Certifying the spin gap of a C₉H₉ radical with one pentagon in the Pariser–Parr–Pople model

The molecule is C₉H₉, with the SMILES [CH2]C(C=C)=C1C=CC=C1. Its nine carbons, numbered in that order, have one π orbital each, and the nine bonds are 1–2–3–4, 5–6–7–8–9, 2–5 and 5–9. The Hamiltonian is H = −t Σ hᵢⱼ + U Σ nᵢ↑nᵢ↓ + Σ Vᵢⱼ(nᵢ − 1)(nⱼ − 1), where hᵢⱼ = Σσ (c†ᵢσ cⱼσ + h.c.) hops along a bond. Here t = 2.4 eV and U = 11.26 eV. The geometry is idealized as flat, with bonds of 1.4 Å, regular rings, radial bonds from the rings and 120° angles in the chains; 5–2–3–4 and 1–2–5–6 are trans. The last sum has each pair of atoms once. At r Å apart, Vᵢⱼ is Ohno's form U/√(1 + (Ur/14.4)²) rounded to 0.01 eV, which at the shortest distances gives 7.59 eV at 1.40 Å, 5.54 eV at 2.265 Å and 5.25 eV at 2.425 Å.

For nine π electrons in this finite lattice model, E(S) is the lowest energy with total spin S. Which spin lies lowest, and by how much?

Bounds are rounded outwards (lower ones down, upper ones up). Gaps and percentages come from the rounded numbers.

The Hückel levels are −5.353, −3.883, −1.957, −1.483, −0.941, 1.483, 3.198, 3.883 and 5.052 eV, so nine free electrons leave an open shell, with one in the orbital at −0.941 eV. Atom by atom, the frontier orbital is (0.62, 0.24, −0.11, −0.29, −0.41, −0.20, 0.33, 0.33, −0.20) at −0.941 eV. The odd ring on atoms 5, 6, 7, 8 and 9 puts the graph outside Lieb's theorem. The table has the first four of the five possible spins.

S | multiplets | free electrons | E(S) ≤ (numerical eigenvector)
1/2 | 8,820 | −26.29 | −18.521
3/2 | 5,760 | −23.33 | −16.305
5/2 | 1,215 | −18.17 | −12.456
7/2 | 80 | −10.41 | −7.129

The trial states suggest Δ = E(3/2) − E(1/2) ≈ 2.216 eV, but a positive lower bound on Δ needs a lower bound on E(3/2) above −18.521 eV. We minimize ⟨H⟩ over moments for which ⟨A†B⟩ is a positive semidefinite matrix, and verify the dual solution in interval arithmetic. The sector enters as ⟨A†Z⟩ = 0 for Z = Σnᵢ − 9 and the total Sᶻ − S and S⁺, which annihilate a multiplet's top state. Rung 0 draws A and B from 1, cᵢσ, nᵢ, nᵢ↑nᵢ↓, cᵢ↑cᵢ↓ and the spins Sᵢ, and each later rung adds a family, all together with adjoints, spin-rotated images and i ↔ j.

rung | added | moments | seconds | E(1/2) ≥ | E(3/2) ≥ | Δ ≥ | Δ ≤
0 | – | 495 and 495 | 0.9 | −25.974 | −23.057 | −4.536 | 9.669
1 | nᵢ↓cᵢ↑ on the 9 atoms | 711 and 711 | 1.6 | −21.975 | −19.721 | −1.200 | 5.670
2 | c†ᵢσ cⱼσ′ and cᵢσ cⱼσ′ on the 9 bonds | 1879 and 1879 | 15 | −19.877 | −17.537 | 0.984 | 3.572
3 | Sᶻᵢcⱼ↑ + S⁻ᵢcⱼ↓ on the 9 bonds | 2583 and 2583 | 30 | −19.504 | −17.230 | 1.291 | 3.199
4 | nᵢcⱼ↑ on the 9 bonds | 3731 and 3731 | 74 | −19.279 | −17.057 | 1.464 | 2.974

Rung 2 is the first to prove Δ > 0, and the last bracket is 68% as wide as the expected gap. For the other spins, rung 1 without the condition on S⁺ gives E(S) ≥ −15.405 eV for all S ≥ 5/2. So the ground state is a doublet, and these bounds put every other spin at least 1.464 eV higher. The differences of each rung's two lower bounds, 2.254, 2.340, 2.274 and 2.222 eV from rung 1 on, are only estimates. At rung 2, a rotation-invariant mixture with only ⟨S²⟩ ≥ 15/4 has 813 moments and gives E(3/2) ≥ −19.650 eV, a loss of 2.113 eV. Keeping Sᶻ = 3/2 but dropping the condition on S⁺ gives −17.540 eV, a loss of 0.003 eV.

Some uncertified moments at rung 4, beside the trial states', are:

moment | S = 1/2, optimum | S = 1/2, trial | S = 3/2, optimum | S = 3/2, trial
⟨Sᶻ₁⟩ | 0.146 | 0.185 | 0.404 | 0.432
⟨Sᶻ₂⟩ | −0.011 | −0.054 | 0.082 | 0.136
⟨Sᶻ₃⟩ | 0.008 | 0.018 | 0.096 | 0.022
⟨Sᶻ₄⟩ | 0.013 | −0.030 | 0.321 | 0.304
⟨Sᶻ₅⟩ | 0.081 | 0.200 | 0.077 | −0.047
⟨Sᶻ₆⟩ | 0.063 | −0.013 | 0.156 | 0.258
⟨Sᶻ₇⟩ | 0.069 | 0.101 | 0.104 | 0.072
⟨Sᶻ₈⟩ | 0.069 | 0.117 | 0.104 | 0.058
⟨h₁₂⟩ | 1.390 | 1.449 | 0.746 | 0.583
⟨h₂₃⟩ | 0.790 | 0.696 | 1.223 | 1.243
⟨h₂₅⟩ | 0.879 | 0.894 | 0.897 | 0.858
⟨h₃₄⟩ | 1.674 | 1.740 | 0.963 | 1.128
⟨h₅₆⟩ | 1.004 | 0.837 | 0.999 | 1.113
⟨h₅₉⟩ | 1.009 | 0.881 | 0.999 | 1.072
⟨h₆₇⟩ | 1.258 | 1.551 | 1.060 | 0.742
⟨h₇₈⟩ | 1.048 | 0.722 | 1.163 | 1.555
electrons per orbital at −3.883 | 1.963 | 1.944 | 1.942 | 1.922
electrons per orbital at −1.957 | 1.847 | 1.752 | 1.498 | 1.701
electrons per orbital at −1.483 | 1.597 | 1.929 | 1.359 | 1.009
electrons per orbital at −0.941 | 1.311 | 1.135 | 1.082 | 1.245
electrons per orbital at 1.483 | 0.170 | 0.129 | 0.898 | 0.935

For the plain Hubbard model on the same graph, in units of t, the first rungs give these lower bounds on Δ.

model | E(1/2) ≤ | E(3/2) ≤ | difference | rung 1 | rung 2 | rung 3
Hubbard, U = 1t | −8.898 | −7.898 | 1.000 | 0.816 | 0.857 | 0.915
Hubbard, U = 2t | −7.214 | −6.404 | 0.810 | 0.328 | 0.435 | 0.586
Hubbard, U = 4t | −4.908 | −4.358 | 0.550 | −0.237 | −0.070 | 0.197